The first gap of a non-separable two-dimensional optical lattice, without searching the zone

An atom in the infinite continuum has H = −(∂x² + 0.75∂y²) + V, of period 2π in each coordinate, with

V = −0.8 C₁ − 0.6 C₂ − 0.3 C₃ − C₄
C₁ = cos x
C₂ = cos y
C₃ = cos 2x
C₄ = cos 2x cos y

All quantities are dimensionless, and Eₙ(k) is the nth Bloch level. Bound Δ = min E₂(k) − max E₁(k).

Bounds are rounded outwards (lower ones down, upper ones up). Percentages and bounds on Δ come from the printed numbers.

First compare with separable potentials. For factors in [−1, 1], a product falls short of 1 by at most the sum of their shortfalls, and is at most the mean of their squares. Both bounds are exact at the origin:

−1 + cos 2x + cos y ≤ C₄ ≤ 1/2 + (1/4) cos 4x + (1/4) cos 2y
V ≥ V₋ = −0.5 − 0.8 cos x − 0.3 cos 2x − 0.25 cos 4x − 0.6 cos y − 0.25 cos 2y
V ≤ V₊ = 1 − 0.8 cos x − 1.3 cos 2x − 1.6 cos y

Their bands are sums of one-dimensional bands, whose edges are periodic or antiperiodic levels. Leaving out the constants:

axis | V₋: band 1 starts above | V₋: band 2 starts above | V₊: band 1 ends below
x | −0.321 | 0.603 | −0.632
y | −0.243 | 0.455 | −0.874

So E₁ ≤ 1 − 0.632 − 0.874 = −0.506 and, exciting along y, E₂ ≥ −0.5 − 0.321 + 0.455 = −0.366. That proves Δ ≥ 0.14.

Next put walls at x, y = ±π. Every Bloch state is allowed by free (Neumann) walls, and every state within hard (Dirichlet) walls obeys any Bloch condition. So at all k, E₂ is at least the second free level N₂, and E₁ at most the first hard level D₁. The box's states separate by parity. Term by term, V ≥ v = −(0.8×1 + 0.6×1 + 0.3×1 + 1×1) = −2.7.

The factor cosⁿ(x/2) vanishes on the walls, and has ⟨−∂x²⟩ = n²/(8n − 4) and ⟨cos hx⟩ = n!²/[(n − h)!(n + h)!]. The product with n = 4 and 2 has kinetic energy 4/7 + 1/4, and ⟨C₁⟩ = 4/5, ⟨C₂⟩ = 2/3, ⟨C₃⟩ = 2/5 and ⟨C₄⟩ = 4/15. So D₁ ≤ −0.605, which with the bound from V₋ gives Δ ≥ 0.239.

N₂ is the least of the second all-even free level and the other parities' lowest ones.

In large bases of sines and cosines, Ritz's method and a Schur complement, with V ≥ −2.7 on the omitted functions, give:

walls | first function | its energy | lowest level | second level
free | 1 | 0 | [−0.706, −0.705] | [0.553, 0.554]
free | sin(y/2) | 0.4875 | [0.10648, 0.10649] | –
free | sin(x/2) | 0.65 | [0.390, 0.391] | –
free | sin(x/2) sin(y/2) | 1.1375 | [0.941, 0.942] | –
hard | cos(x/2) cos(y/2) | −0.2625 | [−0.66761, −0.66760] | –

So N₂ ≥ 0.10648, from the sin(y/2) level, D₁ ≤ −0.66760, and Δ ≥ 0.77408. Conversely, E₂ ≤ 0.10649 at k = (0, 1/2) and E₁ ≥ −0.66761 at (1/2, 1/2), so Δ ≤ 0.77410. Reflected in the walls, a box's states are Bloch states, and here the walls lose nothing within the precision. Smaller bases, with at least one function for each level, fall short of that upper bound on Δ as follows.

kinetic energy up to | free functions | N₂ ≥ | D₁ ≤ | Δ ≥ | relative shortfall | time
1 | 7 | −1.68 | −0.26 | −1.42 | 283% | 34 ms
2.5 | 13 | −0.44 | −0.56 | 0.12 | 84% | 0.1 s
5 | 24 | 0.072 | −0.606 | 0.678 | 12% | 61 ms
10 | 44 | 0.1055 | −0.6635 | 0.7690 | 0.66% | 51 ms
20 | 82 | 0.10647 | −0.66743 | 0.77390 | 0.026% | 49 ms
40 | 159 | 0.10648 | −0.66760 | 0.77408 | 0.0026% | 39 ms

Moving one pair of walls to 0 and 2π gives N₂ ≥ −0.685 and D₁ ≤ 0.432 for x; N₂ ≥ −0.689 and D₁ ≤ 0.148 for y. Each of these fails to separate the bands.